Ising model on the flattened diamond lattice, with J₁, J₂ and h

The infinite flattened diamond lattice has sites (0,0,0), (1,1,1), repeated with periods (0,0,4), (2,0,2) and (0,2,2), with metric R² = 7x² + 7y² + z². Each site has a spin σ = ±1, and H = Σ J σᵢσⱼ − Σ h σᵢ, counting each pair once, with couplings labelled by symmetry class.

class | R² | example | pairs per site
1 | 15 | (0,0,0) to (1,1,1) | 2
2 | 16 | (0,0,0) to (0,0,4) | 1

Bound the ground-state energy per site, E₀, for (J₁, J₂, h) = (1, 1, 4), (5, 4, 2), (−3, 3, 2) and (−3, 1, 1).

With spatial averages M = ⟨σ⟩ and C = ⟨σᵢσⱼ⟩, the energy per site is E = 2J₁C₁ + J₂C₂ − hM. An inequality that holds in every state of a small cluster can be averaged over all the cluster's symmetry images. That makes it a linear constraint on these moments in any configuration, periodic or not. Below, a, b, c, … are the values on a cluster's sites, in order, and brackets give the classes of their pairs. Each step adds a constraint that the last optimum violates, and minimizes E again. The steps were picked from a wider search, with the final certificate known.

For (1, 1, 4), E = −4M + 2C₁ + C₂. Term by term, E ≥ −7 at the moments (M, C₁, C₂) = (1, −1, −1).
On the pair a (0,0,0), b (1,1,1) [in class 1], L₁ = ⟨(1−a)(1−b)⟩ = 1 − 2M + C₁ ≥ 0. It was −2 at the last optimum; now linear programming gives E ≥ −3 at (1, 1, −1).
On (0,0,0), (0,0,4) [in class 2], L₂ = ⟨(1−a)(1−b)⟩ = 1 − 2M + C₂ ≥ 0. It was −2, but (0, −1, −1) still reaches −3.
On the 5-site cluster a (1,−1,3), b (0,0,4), c (0,0,0), d (1,1,1), e (2,0,2) [ab, cd, de, ea in class 1; bc in 2], one of a ≠ b, b ≠ c, c ≠ d, d ≠ e, e ≠ a must fail. Their failure rates obey 4(1 + C₁)/2 + (1 + C₂)/2 ≥ 1, or L₃ = 3 + 4C₁ + C₂ ≥ 0. It was −2; now E ≥ −13/5 at (1/5, −3/5, −3/5).
The certificate is E + 13/5 = (6/5)L₁ + (4/5)L₂ + (1/5)L₃, in which no term is negative. From above, a search of periodic cells suggests σ = −1 only where z ≡ 0, 2 mod 5 (10-site cell). Per cell 16 of 20 and 8 of 10 pairs are antiparallel, which matches the optimum, so E₀ = −13/5.
Relative to the ordering energy (a uniformly random configuration’s energy minus this one’s), 13/5, the gap went 169%, 15%, 15%, 0, and dropping one constraint reopens it to 92% (L₁), 15% (L₂) or 15% (L₃). For general couplings the multipliers are (2J₁ − 4J₂ + 2h)/5 on L₁, (8J₂ + h − 4J₁)/10 on L₂ and (4J₁ + 2J₂ − h)/10 on L₃. Varying h alone, the proof holds for 1 ≤ h ≤ 6. Below 1 the structure is beaten by σ = −1 only where x + y − z ≡ 0, 5 mod 8 (4-site cell), with moments (0, −1/2, −1). Above 6 it is beaten by σ = +1 everywhere, with moments (1, 1, 1).

For (5, 4, 2), E = −2M + 10C₁ + 4C₂. With L₁ to L₃, E ≥ −9 at (0, −1/2, −1).
The certificate is E + 9 = L₂ + (5/2)L₃ + (1/2)(1 + C₂). Take σ = −1 only where x + y − z ≡ 0, 5 mod 8 (4-site cell). Per cell 6 of 8 and 4 of 4 pairs are antiparallel, which matches the optimum, so E₀ = −9.
Relative to the ordering energy, 9, dropping one constraint reopens the gap to 5.6% (L₂) or 56% (L₃). As C₁ = −1/2 + (1/4)L₃ − (1/4)(1 + C₂), any configuration within ε of E₀ has −1/2 − (1/2)ε ≤ C₁ ≤ −1/2 + (1/10)ε.

For (−3, 3, 2), E = −2M − 6C₁ + 3C₂. With L₁ to L₃, E ≥ −9 at (0, 1, −1).
On a (0,0,4), b (1,−1,3), c (2,0,2), d (1,1,1), e (0,0,0) [ab, bc, cd, de in 1; ea in 2], one of a = b, b = c, c = d, d = e, e ≠ a must fail. Their failure rates obey 4(1 − C₁)/2 + (1 + C₂)/2 ≥ 1, or L₄ = 3 − 4C₁ + C₂ ≥ 0. It was −2; now E ≥ −6 at (0, 1/2, −1).
The certificate is E + 6 = L₂ + (3/2)L₄ + (1/2)(1 + C₂). Take σ = −1 only where x + y − z ≡ 0, 1 mod 8 (4-site cell). Per cell 2 of 8 and 4 of 4 pairs are antiparallel, which matches the optimum, so E₀ = −6.
Relative to the ordering energy, 6, the gap went 50%, 0, and dropping one constraint reopens it to 25% (L₂) or 50% (L₄). The simpler choice of σ = +1 everywhere has moments (1, 1, 1), so the certificate's nonzero term is 1 + C₂ = 2, and it lies (1/2)·2 = 1 above the lower bound.

For (−3, 1, 1), E = −M − 6C₁ + C₂. With L₁ to L₄, E ≥ −6 at (1, 1, 1).
The certificate is E + 6 = (1/2)L₂ + (1/2)L₄ + 4(1 − C₁). Take σ = +1 everywhere. Per cell 0 of 4 and 0 of 2 pairs are antiparallel, which matches the optimum, so E₀ = −6.
Relative to the ordering energy, 6, dropping one constraint reopens the gap to 17% (L₄). Dropping just L₂ costs nothing. For general couplings the multipliers are h/2 on L₂, (2J₂ − h)/2 on L₄ and 2h − 2J₁ − 4J₂ on (1 − C₁). Varying h alone, the proof holds for 0 ≤ h ≤ 2.

The searches whose results were kept took 0.4 s.